The mixture A₅B₄C₃ in a one-dimensional trap, with contact forces

Five bosons A of mass 4, four bosons B of mass 3 and three bosons C of mass 1 move in ℝ, each with p²/2m + ½mx² (ħ = ω = 1). A pair at distance r has V = −0.1δ(r) for AA, V = 0.1δ(r) for AB, V = −0.1δ(r) for AC, V = 0.1δ(r) for BB, V = 0.1δ(r) for BC and V = 0.2δ(r) for CC. E is the ground-state energy.

Bounds, including those on the pairs' levels, are rounded outwards (lower ones down, upper ones up). The gap and percentages come from the printed numbers.

The total mass is 20 + 12 + 3 = 35. Post's identity makes H − 1/2 a sum of pair terms ½wp² + ½kr² + V, with k = mm′/35 and w = (m + m′)²/(35mm′). For gδ(r) the lowest level is η√(wk), where 2Γ(¾ − η/2)/Γ(¼ − η/2) = −γ and γ = g/(w³k)^¼.
pair | number | k | w | √(wk) | γ | η | level ≥
AA | 10 | 16/35 | 4/35 | 0.2286 | −0.6187 | 0.0528 | 0.0120
AB | 20 | 12/35 | 7/60 | 0.2000 | 0.6547 | 0.7893 | 0.1578
AC | 15 | 4/35 | 5/28 | 0.1429 | −0.6261 | 0.0461 | 0.0065
BB | 6 | 9/35 | 4/35 | 0.17143 | 0.71443 | 0.80913 | 0.1387
BC | 12 | 3/35 | 16/105 | 0.1143 | 0.7578 | 0.8230 | 0.0940
CC | 3 | 1/35 | 4/35 | 0.05714 | 2.4749 | 1.1407 | 0.0651
So E ≥ 0.5 + 10 × 0.0120 + 20 × 0.1578 + 15 × 0.0065 + 6 × 0.1387 + 12 × 0.0940 + 3 × 0.0651 = 6.0290.

The internal kinetic energy of A₅, B₄ and C₃ can be reshared, since any normalized mix of pᵢ − P/N, pⱼ − P′/N′ and two species' relative momentum is conjugate to r, with P and P′ their total momenta. A share s from N bosons of total mass M gives like pairs w = 4s/M, and n unlike pairs √w = Σ√(s(N − 1)²/Mn) + √((M + M′)²/35MM′n). A gives 0.73 (was 4/7) to AA, 0.15 (was 12/35) to AB and 0.12 (was 3/35) to AC; B gives 0.58 (was 4/7) to AB, 0.33 (was 12/35) to BB and 0.09 (was 3/35) to BC; C gives 0.75 (was 4/7) to AC, 0.16 (was 12/35) to BC and 0.09 (was 3/35) to CC (0.10 s to optimize).
pair | w, rounded down | √(wk) | γ | η | level ≥
AA | 0.73 × 1/5 ≥ 0.14600 | 0.2583 | −0.5149 | 0.1432 | 0.0369
AB | [√(0.15 × 1/25) + √(0.58 × 3/80) + √(16/2625)]² ≥ 0.091815 | 0.1774 | 0.7835 | 0.8310 | 0.1474
AC | [√(0.12 × 4/75) + √(0.75 × 4/45) + √(529/31500)]² ≥ 0.21882 | 0.1581 | −0.5376 | 0.1240 | 0.0196
BB | 0.33 × 1/3 ≥ 0.11000 | 0.1682 | 0.7352 | 0.8158 | 0.1372
BC | [√(0.09 × 1/16) + √(0.16 × 1/9) + √(5/336)]² ≥ 0.10911 | 0.09671 | 0.9735 | 0.8857 | 0.0856
CC | 0.09 × 4/3 ≥ 0.12000 | 0.05855 | 2.386 | 1.1312 | 0.0662
Now E ≥ 0.5 + 10 × 0.0369 + 20 × 0.1474 + 15 × 0.0196 + 6 × 0.1372 + 12 × 0.0856 + 3 × 0.0662 = 6.1600.

From above take exp(−½Σar²), with a = 0.66 for AA, 0.23 for AB, 0.16 for AC, 0.19 for BB, 0.049 for BC and −0.0067 for CC. A pair has ⟨r²⟩ = (1/2)R and ⟨δ⟩ = 1/√(πR), where R is its resistance in a network of conductances a. Modes within A have stiffness 5 × 0.66 + 4 × 0.23 + 3 × 0.16 = 4.7, within B have stiffness 5 × 0.23 + 4 × 0.19 + 3 × 0.049 = 2.057 and within C have stiffness 5 × 0.16 + 4 × 0.049 − 3 × 0.0067 = 0.9759. Energies are rounded up.
pair | R | (1/4)a(1/m + 1/m′) | (1/4)kR | ⟨V⟩ | all such pairs
AA | 2/4.7 ≈ 0.42553 | 0.08250 | 0.04864 | −0.08648 | 0.44660
AB | (4/5)/4.7 + (3/4)/2.057 + 1/5.072 ≈ 0.7320 | 0.03355 | 0.06275 | 0.06595 | 3.24500
AC | (4/5)/4.7 + (2/3)/0.9759 + 1/2.92136 ≈ 1.19565 | 0.05000 | 0.03417 | −0.05159 | 0.48870
BB | 2/2.057 ≈ 0.9723 | 0.03167 | 0.06251 | 0.05722 | 0.90840
BC | (3/4)/2.057 + (2/3)/0.9759 + 1/2.165 ≈ 1.5096 | 0.01634 | 0.03235 | 0.04592 | 1.13532
CC | 2/0.9759 ≈ 2.049 | −0.00335 | 0.01464 | 0.07883 | 0.27036
With the centre of mass, E ≤ 6.9944.

So 6.1600 ≤ E ≤ 6.9944. The gap 0.8344 is 20% of the trial state's Σ|⟨V⟩| = 4.09, and resharing closed 14% of Post's. Gaussians of the unrounded widths overshoot the reshared levels by totals of 0.1103 for AA, 0.2532 for AB, 0.1310 for AC, 0.0649 for BB, 0.1289 for BC and 0.1257 for CC, leaving 0.0204 for the trial state's extra kinetic energy and rounding. Repulsion wins, as E is above the free 6.

Changing only AB gives:
V for AB | A's share to AB | Post | reshared | upper
−0.1δ(r) | 0.337 | 2.951 | 3.076 | 4.036
0.05δ(r) | 0.14 | 5.523 | 5.661 | 6.315
0.2δ(r) | 0.204 | 6.735 | 6.832 | 8.257